Quantum Max Cut on a graph with 10 vertices and 18 edges

On 10 qubits, hᵢⱼ = (1 − SWAPᵢⱼ)/2 projects on a singlet. Bound the top eigenvalue λ of Σ hᵢⱼ over the 18 edges 1–2, 1–3, 1–9, 2–3, 2–6, 3–4, 4–5, 4–7, 4–10, 5–6, 5–9, 6–7, 6–8, 7–8, 7–10, 8–9, 8–10, 9–10.

Bounds are rounded outwards (lower ones down, upper ones up). Percentages come from the printed bounds, and the share of λ that the matching achieves is rounded down.

Any state's score bounds λ from below. A maximum cut, {1,4,6,9,10} | {2,3,5,7,8}, misses 1–9, 2–3, 4–10, 7–8, 9–10, and scores 13/2 as a product state. Singlets on the matching 1–2, 3–4, 5–9, 6–8, 7–10 leave 1/4 on the other edges, and score 5 + 13/4 = 8.25.

From above, a star of d edges has Σh ≤ (d+1)/2, so the positive parts of 2⟨h⟩ − 1 form a fractional matching. Its dual, yᵢ + yⱼ ≥ 1 with y = 1/2 on every vertex, gives λ ≤ (18 + 5)/2 = 11.5.

Squares of Hermitian operators are nonnegative, and expand by h² = h and {hᵢⱼ, hᵢₖ} = (hᵢⱼ + hᵢₖ − hⱼₖ)/2. Images are under the 6 symmetries generated by (1 2)(6 9)(7 10) and (2 3)(4 6)(8 10).
  (7 − 3(h₁,₉ + h₅,₉ + h₈,₉ + h₉,₁₀))² = 49 − 19.5(h₁,₉ + h₅,₉ + h₈,₉ + h₉,₁₀) − 4.5(h₁,₅ + h₁,₈ + h₁,₁₀ + h₅,₈ + h₅,₁₀ + h₈,₁₀), weight 4, 3 images
  (3 − 2(h₁,₂ + h₁,₃ + h₂,₃))² = 9 − 6(h₁,₂ + h₁,₃ + h₂,₃), weight 13
  (3 − 2(h₇,₈ + h₇,₁₀ + h₈,₁₀))² = 9 − 6(h₇,₈ + h₇,₁₀ + h₈,₁₀), weight 10
The weighted sum is ≥ 0, with constant 3×4×49 + 13×9 + 10×9 = 795. Dropping non-edges, each coefficient of −h should reach 78:
  1–2, 1–3, 2–3: 13×6 = 78
  1–9, 2–6, 3–4: 4×19.5 = 78
  4–5, 5–6, 5–9: 4×19.5 = 78
  4–7, 4–10, 6–7, 6–8, 8–9, 9–10: 4×19.5 = 78
  7–8, 7–10, 8–10: 4×4.5 + 10×6 = 78
So λ ≤ 795/78 < 10.1924.

Diagonalization certifies 9.12062 ≤ λ ≤ 9.12063. Measured from the lower end, the stars are 26% off and these squares 12%. At level k of a hierarchy, a semidefinite program finds the best sum of squares of degree-k polynomials in Paulis or swaps:
  Pauli level 1 (12 moments): λ ≤ 12.2774, 35% off
  swap level 1 (132 moments): λ ≤ 9.5906, 5.2% off
  Pauli level 2 (132 moments): λ ≤ 9.3936, 3.0% off
  swap level 1 plus products of two edges (554 moments, 0.7 s): λ ≤ 9.12063, <0.001% off

Uncertified ⟨h⟩ at swap level 1 (in brackets, the top eigenstate), for one edge of each symmetry class: 0.50 (0.49) on 1–2, 0.66 (0.55) on 1–9, 0.58 (0.62) on 4–5, 0.48 (0.44) on 4–7, 0.50 (0.50) on 7–8. The relaxation puts 7.558 on the 21 pairs within {4…10}, where a total spin ≥ 1/2 allows (7 − 1)(7 + 3)/8 = 7.5. That constraint alone gives 9.5849, closing 1% of the gap.

Total spin 5 scores 0. For each lower total spin S, the top eigenvalue, and its bound from swap level 1 with ⟨hS²⟩ = S(S+1)⟨h⟩ imposed:
  S = 4, irrep [9,1], dimension 10 − 1 = 9: x/2 ≈ 3.062, where x³ − 10x² + 27x − 20 = 0; bound 3.184
  S = 3, irrep [8,2], dimension 45 − 10 = 35: 5.710; bound 5.965
  S = 2, irrep [7,3], dimension 120 − 45 = 75: 7.782; bound 8.006
  S = 1, irrep [6,4], dimension 210 − 120 = 90: 8.777; bound 9.214
  S = 0, irrep [5,5], dimension 252 − 210 = 42: 9.121; bound 9.470
Only S = 0 and 1 have bounds reaching λ.

By the printed squares alone, the matching achieves 8.25/10.1924 ≥ 80.9% of λ.